The equation of state of the two-orbital Hubbard model on the chain

Spin-½ electrons move on an infinite one-dimensional lattice. Each site i also has a second orbital, labelled i′. The bonds are j–(j+1). Each site has two bonds.

  H = Σ_bonds [−t T_ij − t′ T_i′j′] + Σ_sites [U d_i + U₂ d_i′ + U′ n_i n_i′],

with T_ij = Σ_σ (c†_iσ c_jσ + h.c.), n_i = n_i↑ + n_i↓ and d_i = n_i↑ n_i↓. Here t = 1, t′ = 0.5, U = 8, U₂ = 8 and U′ = 8. Let e(n) be the ground-state energy per site at n electrons per site. What do bounds on it prove about the chemical potential, the charge gap at n = 3 and phase separation?

Bounds are rounded outwards (lower ones down, upper ones up), and the lines' intercepts down; a tiny safety margin can shift even round values. Percentages come from the printed numbers.

Lower bounds come from Anderson's argument. In a symmetry-averaged state equivalent terms have equal means, so one cell of H − μ Σ (n_i + n_i′) has the same mean as any cluster operator h with the same total coefficient for each type of term. That mean is at least the lowest level of h over all particle numbers. The coefficients are optimized on the sites 0 1, and then on 0 1 2 3, there with T_ij and S_i·S_j allowed on further pairs (S_i the spin at i), in 8 s a point. Upper bounds are from matrix-product states of bond dimension up to 56. The gap between the two is given relative to the energy that the upper bound gains over uncorrelated sites, filled at random so as to minimize just the on-site terms.

At n = 3, with sites numbered from 1 as listed, the coefficients on two sites, at μ = 23.65, round to
  h = −T_12 − 0.5 T_1′2′ + 8(d_1 + d_2)/2 + 8(d_1′ + d_2′)/2 + 8(n_1 n_1′ + n_2 n_2′)/2 − 23.65(n_1 + n_2)/2 − 23.65(n_1′ + n_2′)/2.
With 0, 1, 2, … electrons the lowest levels are about 0.00, −12.83, −24.48, −33.36, −40.62, −45.01, −47.778, −47.775, −46.60. The proved minimum gives e ≥ −47.7785 + 23.65 × 3 ≥ 23.171.

The table's other lower bounds, including all those on 4 sites, come from separate certificates that are not shown. Unless stated otherwise, what follows uses the better lower bound in each row. Each certificate holds at every density, as a line of slope μ below e(n).
n | lower bound, 2 sites | lower bound, 4 sites | upper bound | uncorrelated sites | gap | the better bound's line
1/2 | −1.001 | −0.802 | −0.710 | 0 | 13% | −0.582 − 0.44n
1 | −0.829 | −0.377 | −0.327 | 0 | 15% | −4.496 + 4.119n
3/2 | 2.112 | 2.763 | 2.924 | 4.000 | 15% | −9.248 + 8.007n
2 | 6.683 | 7.416 | 7.510 | 8.000 | 19% | −17.074 + 12.245n
7/3 | 11.636 | 12.176 | 12.337 | 13.333 | 16% | −23.541 + 15.307n
5/2 | 14.112 | 14.763 | 14.925 | 16.000 | 15% | −25.42 + 16.073n
3 | 23.171 | 23.623 | 23.673 | 24.000 | 15% | −37.01 + 20.211n
10/3 | 31.057 | 31.212 | 31.286 | 32.000 | 10% | −47.825 + 23.711n
7/2 | 34.999 | 35.198 | 35.290 | 36.000 | 13% | −52.323 + 25.006n
Exactly, e(0) = 0 and e(4) = 48.

Since e is convex, its slopes on either side of n lie between those of any chords to a lower and a higher density. The best chords give:
  n = 1/2: μ ≥ (−0.802 − 0)/0.5 ≥ −1.61 and μ ≤ (−0.327 + 0.802)/0.5 ≤ 0.95
  n = 1: μ ≥ (−0.377 + 0.710)/0.5 ≥ 0.66 and μ ≤ (2.924 + 0.377)/0.5 ≤ 6.61
  n = 3/2: μ ≥ (2.763 + 0.327)/0.5 ≥ 6.18 and μ ≤ (7.510 − 2.763)/0.5 ≤ 9.50
  n = 2: μ ≥ (7.416 − 2.924)/0.5 ≥ 8.98 and μ ≤ (12.337 − 7.416)/(1/3) ≤ 14.77
  n = 7/3: μ ≥ (12.176 − 7.510)/(1/3) ≥ 13.99 and μ ≤ (14.925 − 12.176)/(1/6) ≤ 16.50
  n = 5/2: μ ≥ (14.763 − 12.337)/(1/6) ≥ 14.55 and μ ≤ (23.673 − 14.763)/0.5 ≤ 17.82
  n = 3: μ ≥ (23.623 − 14.925)/0.5 ≥ 17.39 and μ ≤ (31.286 − 23.623)/(1/3) ≤ 22.99
  n = 10/3: μ ≥ (31.212 − 23.673)/(1/3) ≥ 22.61 and μ ≤ (35.290 − 31.212)/(1/6) ≤ 24.47
  n = 7/2: μ ≥ (35.198 − 31.286)/(1/6) ≥ 23.47 and μ ≤ (48 − 35.198)/0.5 ≤ 25.61
The charge gap at n = 3, the jump of the slope, is at most 22.99 − 17.39 = 5.6. Chords cannot show that it is positive.

If two densities coexist, e is linear between them. That rules out these pairs, and any that enclose them:
  0 and 1: mixed with weights 1/2 and 1/2, they have energy at least −0.189, but e(1/2) ≤ −0.710;
  1/2 and 3/2: mixed with weights 1/2 and 1/2, they have energy at least 0.980, but e(1) ≤ −0.327;
  1 and 2: mixed with weights 1/2 and 1/2, they have energy at least 3.519, but e(3/2) ≤ 2.924;
  3/2 and 7/3: mixed with weights 2/5 and 3/5, they have energy at least 8.410, but e(2) ≤ 7.510;
  7/3 and 3: mixed with weights 3/4 and 1/4, they have energy at least 15.037, but e(5/2) ≤ 14.925;
  5/2 and 10/3: mixed with weights 2/5 and 3/5, they have energy at least 24.632, but e(3) ≤ 23.673;
  3 and 7/2: mixed with weights 1/3 and 2/3, they have energy at least 31.339, but e(10/3) ≤ 31.286;
  10/3 and 4: mixed with weights 3/4 and 1/4, they have energy at least 35.409, but e(7/2) ≤ 35.290.

At a given μ the density minimizes e − μn. A line a + sn and a trial value Φ of e − μn then require a + (s − μ)n ≤ Φ.
  At μ = 4.5 the state with n = 1 reaches −4.827, so n ≥ (−4.827 + 4.496)/(4.119 − 4.5) ≥ 0.86 and n ≤ (−4.827 + 9.248)/(8.007 − 4.5) ≤ 1.27.
  At μ = 9.5 the state with n = 2 reaches −11.490, so n ≥ (−11.490 + 9.248)/(8.007 − 9.5) ≥ 1.50 and n ≤ (−11.490 + 17.074)/(12.245 − 9.5) ≤ 2.04.
  At μ = 15 the state with n = 7/3 reaches −22.663, so n ≥ (−22.663 + 17.074)/(12.245 − 15) ≥ 2.02 and n ≤ (−22.663 + 25.420)/(16.073 − 15) ≤ 2.57.
  At μ = 20 the state with n = 3 reaches −36.327, so n ≥ (−36.327 + 25.420)/(16.073 − 20) ≥ 2.77 and n ≤ (−36.327 + 47.825)/(23.711 − 20) ≤ 3.10.